Lowest level of a polyomino of 15 squares with free and repulsive walls

· A · B C
· D E F ·
G H I J ·
K L M N O

In the union of these 15 unit squares, a particle has the energy ∫|∇ψ|² + ∮αψ², so that ∂ψ/∂n + αψ = 0 on the boundary. Here α = 0.5 along the left of AD, the right of O and the bottom of C; and α = 0 (free, or Neumann) on every other wall. Bound the lowest eigenvalue λ, in the continuum. Then bound the probabilities of some well-occupied squares.

Bounds, including those on probabilities, are rounded outwards (lower ones down, upper ones up). Gaps and the probabilities' ranges come from the printed bounds.

A constant ψ gives λ ≤ (0.5×4)/15 = 2/15. Along a straight run of squares, the energy per unit probability is at least the lowest level of an interval with the same length and end coefficients.

direction | runs | length | α at the ends | level ≥
along x | A | 1 | 0, 0.5 | 0.4267
along x | BC | 2 | 0, 0 | 0
along x | DEF | 3 | 0, 0.5 | 0.1085
along x | GHIJ | 4 | 0, 0 | 0
along x | KLMNO | 5 | 0, 0.5 | 0.0521
along y | ADHL, BFJN | 4 | 0, 0 | 0
along y | C | 1 | 0, 0.5 | 0.4267
along y | EIM | 3 | 0, 0 | 0
along y | GK | 2 | 0, 0 | 0
along y | O | 1 | 0, 0 | 0

No square's two runs are cheaper than B's, so slicing gives only λ ≥ 0.

From above, try a piecewise bilinear ψ with these corner values:

 ·  8 10 13 12 12
 ·  9 13 14 12  9
17 14 15 15 15  ·
17 17 17 16 14 10
18 18 17 16 14 10

Summed over A to O, ∫|∇ψ|² = (82 + 16 + 36 + 120 + 16 + 34 + 36 + 40 + 16 + 10 + 6 + 4 + 6 + 24 + 96)/6 = 271/3 and ∫ψ² = (3640 + 5860 + 4572 + 5910 + 7318 + 7072 + 9522 + 8950 + 8938 + 8104 + 11028 + 10714 + 9804 + 8112 + 5232)/36 = 28694/9. The integral of ψ² is 1253/3 where α = 0.5. So λ ≤ 5385/57388 ≤ 0.09384.

Hersch's method gives each shared edge its own number p, and adds p∫ψ² over that edge to the energy on one side and −p∫ψ² on the other, which changes nothing in total. Each square then separates into intervals with these Robin coefficients at their ends (α at walls), and λ is at least the lowest square's level. The table gives each interval's two coefficients and its ground state, with rounded constants and coordinates measured within the square, and adds up the exact levels, each rounded down.

square | x ends: ground state | y ends: ground state | level ≥
A | (0.5, 0): cos(0.653(1−x)) | (−0.309, 0): cosh(0.586(1−y)) | 0.4267 − 0.3437 = 0.0830
B | (0, 0.309): cos(0.529x) | (−0.185, 0): cosh(0.444(1−y)) | 0.2796 − 0.1970 = 0.0826
C | (−0.309, 0): cosh(0.586(1−x)) | (0.5, 0): cos(0.653(1−y)) | −0.3437 + 0.4267 = 0.0830
D | (0.5, −0.168): cos(0.472x − 0.81) | (−0.342, 0.309): cosh(0.374(1−y) + 1.2) | 0.2229 − 0.1403 = 0.0826
E | (0.168, 0.033): cos(0.440x − 0.36) | (−0.107, 0): cosh(0.333(1−y)) | 0.1934 − 0.1110 = 0.0824
F | (−0.033, 0): cosh(0.183(1−x)) | (−0.054, 0.185): cos(0.340y + 0.16) | −0.0334 + 0.1159 = 0.0825
G | (0, 0.139): cos(0.364x) | (−0.049, 0): cosh(0.223(1−y)) | 0.1327 − 0.0499 = 0.0828
H | (−0.139, −0.008): cosh(0.392(1−x) − 0.020) | (−0.062, 0.342): cos(0.486y + 0.13) | −0.1534 + 0.2363 = 0.0829
I | (0.008, 0.034): cos(0.204x − 0.039) | (−0.059, 0.107): cos(0.203y + 0.28) | 0.0416 + 0.0410 = 0.0826
J | (−0.034, 0): cosh(0.185(1−x)) | (0.065, 0.054): cos(0.343y − 0.19) | −0.0344 + 0.1178 = 0.0834
K | (0, 0.035): cos(0.186x) | (0, 0.049): cos(0.220y) | 0.0345 + 0.0482 = 0.0827
L | (−0.035, 0.059): cos(0.148x + 0.23) | (0, 0.062): cos(0.246y) | 0.0217 + 0.0607 = 0.0824
M | (−0.059, 0.09): cos(0.159x + 0.35) | (0, 0.059): cos(0.241y) | 0.0254 + 0.0578 = 0.0832
N | (−0.09, 0.274): cos(0.387x + 0.23) | (0, −0.065): cosh(0.258y) | 0.1500 − 0.0665 = 0.0835
O | (−0.274, 0.5): sin(0.288(1−x) + 0.52) | (0, 0): 1 | 0.0827

Hence λ ≥ 0.0824, set by E and L. Subdividing tightens this. Each row below uses the optimal p on its grid for the lower bound, and Rayleigh–Ritz with piecewise biquadratic functions for the upper one. Graded parts grow as 1:3:5:… from both ends.

parts per side | numbers p | functions | lower | upper | gap/upper | time
1 | 19 | 83 | 0.0829 | 0.0881 | 5.9% | 10 ms
2 equal | 98 | 285 | 0.0853 | 0.0876 | 2.6% | 20 ms
4 graded | 436 | 1049 | 0.08657 | 0.08720 | 0.72% | 60 ms
8 graded | 1832 | 4017 | 0.08697 | 0.08714 | 0.20% | 0.2 s
16 graded | 7504 | 15713 | 0.087083 | 0.087126 | 0.049% | 0.9 s

Add a potential ±v where the ground state has probability P. As a trial state it gives λ(±v) ≤ λ ± vP, so with λ ≤ 0.087126, Hersch's lower bounds on λ(+v) and λ(−v) confine P.

place | v | λ(+v) ≥ | λ(−v) ≥ | proved range of P | best trial state
K | 0.02 | 0.089030 | 0.085023 | 9.5% to 10.6% | 10.0%
L | 0.05 | 0.091670 | 0.082280 | 9.0% to 9.7% | 9.4%
G | 0.05 | 0.091467 | 0.082376 | 8.6% to 9.5% | 9.1%
M | 0.05 | 0.091239 | 0.082750 | 8.2% to 8.8% | 8.5%